Charge transfer with four strictly correlated electrons on 9 sites of a triangular lattice

A finite lattice model has four electrons, at most one per site. Along two unit vectors at 60°, the sites are A (2,0), B (3,0), C (1,1), D (3,1), E (0,2), F (1,2), G (2,2), H (3,2), J (1,3):

    A B
   C   D
  E F G H
     J

The Coulomb pair energy 120/r is rounded to w = 120, 69, 60, 45, 40 at squared distances r² = 1, 3, 4, 7, 9. For 0 ≤ x ≤ 1 the mean occupations are ρ = A 1 − x, B 0.9, C 0.4, D 0.6, E 0.2, F x, G 0.3, H 0.4, J 0.2. A plan is a mixture of configurations (lists of occupied sites) with these means, and V(x) is the least mean repulsion of any plan.

The pair energies are
    B   C   D   E   F   G   H   J
A 120 120  69  60  69  60  45  45
B      69 120  45  60  69  60  45
C          60 120 120  69  45  60
D              45  69 120 120  60
E                 120  60  40  69
F                     120  60 120
G                         120 120
H                              69

Lower bounds. For a potential u on the sites, let c be the least of repulsion minus summed u over the 126 configurations. Averaging over a plan gives V(x) ≥ c + Σ u_i ρ_i(x), a line of slope u_F − u_A. Each u below is optimal at the stated x, and a configuration that attains c is in brackets.
1. At x = 0, u = (140, 149, 89, 149, 0, 44, 99, 60, 0) has c = 459 − 438 = 21 (ABCH) and Σuρ = 452.8 − 96x, so V ≥ 473.8 − 96x.
2. At x = 1, u = (0, 51, 51, 111, 22, 121, 121, 37, 37) has c = 507 − 353 = 154 (ADFG) and Σuρ = 195.8 + 121x, so V ≥ 349.8 + 121x.
3. Lines 1 and 2 cross at x ≈ 0.57, where u = (48, 93, 48, 111, 0, 93, 102, 27, 9) has c = 414 − 261 = 153 (ABFH) and Σuρ = 260.7 + 45x, so V ≥ 413.7 + 45x.
4. Lines 1 and 3 cross at x ≈ 0.43, where u = (93, 138, 88, 147, 40, 84, 93, 58, 0) has c = 459 − 418 = 41 (ABDE) and Σuρ = 399.7 − 9x, so V ≥ 440.7 − 9x.
5. Lines 2 and 3 cross at x ≈ 0.84, where u = (39, 90, 39, 108, 0, 99, 99, 24, 15) has c = 414 − 252 = 162 (ABFH) and Σuρ = 242.7 + 60x, so V ≥ 404.7 + 60x.
6. Lines 1 and 4 cross at x ≈ 0.38, where u = (129, 138, 84, 143, 0, 44, 93, 54, 0) has c = 459 − 410 = 49 (ABDE) and Σuρ = 422.1 − 85x, so V ≥ 471.1 − 85x.
7. Lines 1 and 6 cross at x ≈ 0.25, where u = (134, 143, 89, 143, 0, 44, 93, 54, 0) has c = 459 − 420 = 39 (ABCH) and Σuρ = 433.6 − 90x, so V ≥ 472.6 − 90x.

Upper bounds. At both ends, and wherever the highest line changes, a plan attains it:
x = 0: 0.3 ABCH + 0.2 ABDG + 0.2 ABDJ + 0.1 ABDE + 0.1 ABEH + 0.1 ACDG costs 0.3·459 + 0.2·558 + 0.2·459 + 0.1·459 + 0.1·370 + 0.1·498 = 473.8.
Lines 1 and 7, x = 1.2/6 = 0.2: 0.2 ABDJ + 0.2 ABFH + 0.2 BCDG + 0.1 ABCH + 0.1 ABDE + 0.1 ABEH + 0.1 ACDG costs 0.2·459 + 0.2·414 + 0.2·507 + 0.1·459 + 0.1·459 + 0.1·370 + 0.1·498 = 454.6.
Lines 7 and 6, x = 1.5/5 = 0.3: 0.3 ABFH + 0.2 BCDG + 0.1 ABDE + 0.1 ABDJ + 0.1 ABEH + 0.1 ACDG + 0.1 BCDJ costs 0.3·414 + 0.2·507 + 0.1·459 + 0.1·459 + 0.1·370 + 0.1·498 + 0.1·414 = 445.6.
Lines 6 and 4, x = 30.4/76 = 0.4: 0.4 ABFH + 0.2 BCDG + 0.2 BCDJ + 0.1 ABDE + 0.1 ADEG costs 0.4·414 + 0.2·507 + 0.2·414 + 0.1·459 + 0.1·414 = 437.1.
Lines 4 and 3, x = 27/54 = 0.5: 0.4 ABFH + 0.2 BCDJ + 0.1 ADEG + 0.1 BCDF + 0.1 BCDG + 0.1 BDEG costs 0.4·414 + 0.2·414 + 0.1·414 + 0.1·498 + 0.1·507 + 0.1·459 = 436.2.
Lines 3 and 5, x = 9/15 = 0.6: 0.3 ABFH + 0.2 BCDJ + 0.2 BDEG + 0.1 ADFG + 0.1 BCDF + 0.1 BCFH costs 0.3·414 + 0.2·414 + 0.2·459 + 0.1·507 + 0.1·498 + 0.1·414 = 440.7.
Lines 5 and 2, x = 54.9/61 = 0.9: 0.4 BCFH + 0.2 BDFJ + 0.1 ADFG + 0.1 BDEF + 0.1 BDEG + 0.1 BDFG costs 0.4·414 + 0.2·474 + 0.1·507 + 0.1·459 + 0.1·459 + 0.1·558 = 458.7.
x = 1: 0.3 BCFH + 0.2 BDFG + 0.2 BDFJ + 0.1 BDEF + 0.1 BEFH + 0.1 CDFG costs 0.3·414 + 0.2·558 + 0.2·474 + 0.1·459 + 0.1·385 + 0.1·558 = 470.8.
Mixing neighbouring plans attains it in between, so V is exact throughout. Its greatest sag below its end-to-end chord is 36.1, and relative to that the largest gap was 57% with 2 lines, 11% with 3, 10% with 4, 4.1% with 5 and 0.76% with 6.

At a kink two potentials are optimal, so their difference stops a combination of counts n from fluctuating:
x | slope | in every optimal plan
0.2 | −96 → −90 | n(CEFJ) = 1
0.3 | −90 → −85 | n(ABC) = 2
0.4 | −85 → −9 | 10n(EF) + n(CDH) − 9n(A) = 2, and also n(AC) = 1
0.5 | −9 → 45 | 54n(AB) + 49n(CE) + 45n(D) + 40n(H) = 148, and also n(ABD) = 2
0.6 | 45 → 60 | 3n(FJ) + n(E) − 2n(AC) = 1, and also n(ACE) = 1
0.9 | 60 → 121 | 61n(AB) + 19n(D) + 10n(C) + 9n(H) = 80, and also n(AB) = 1
For any bias b between −85 and −9, V(x) − bx is least at x = 0.4.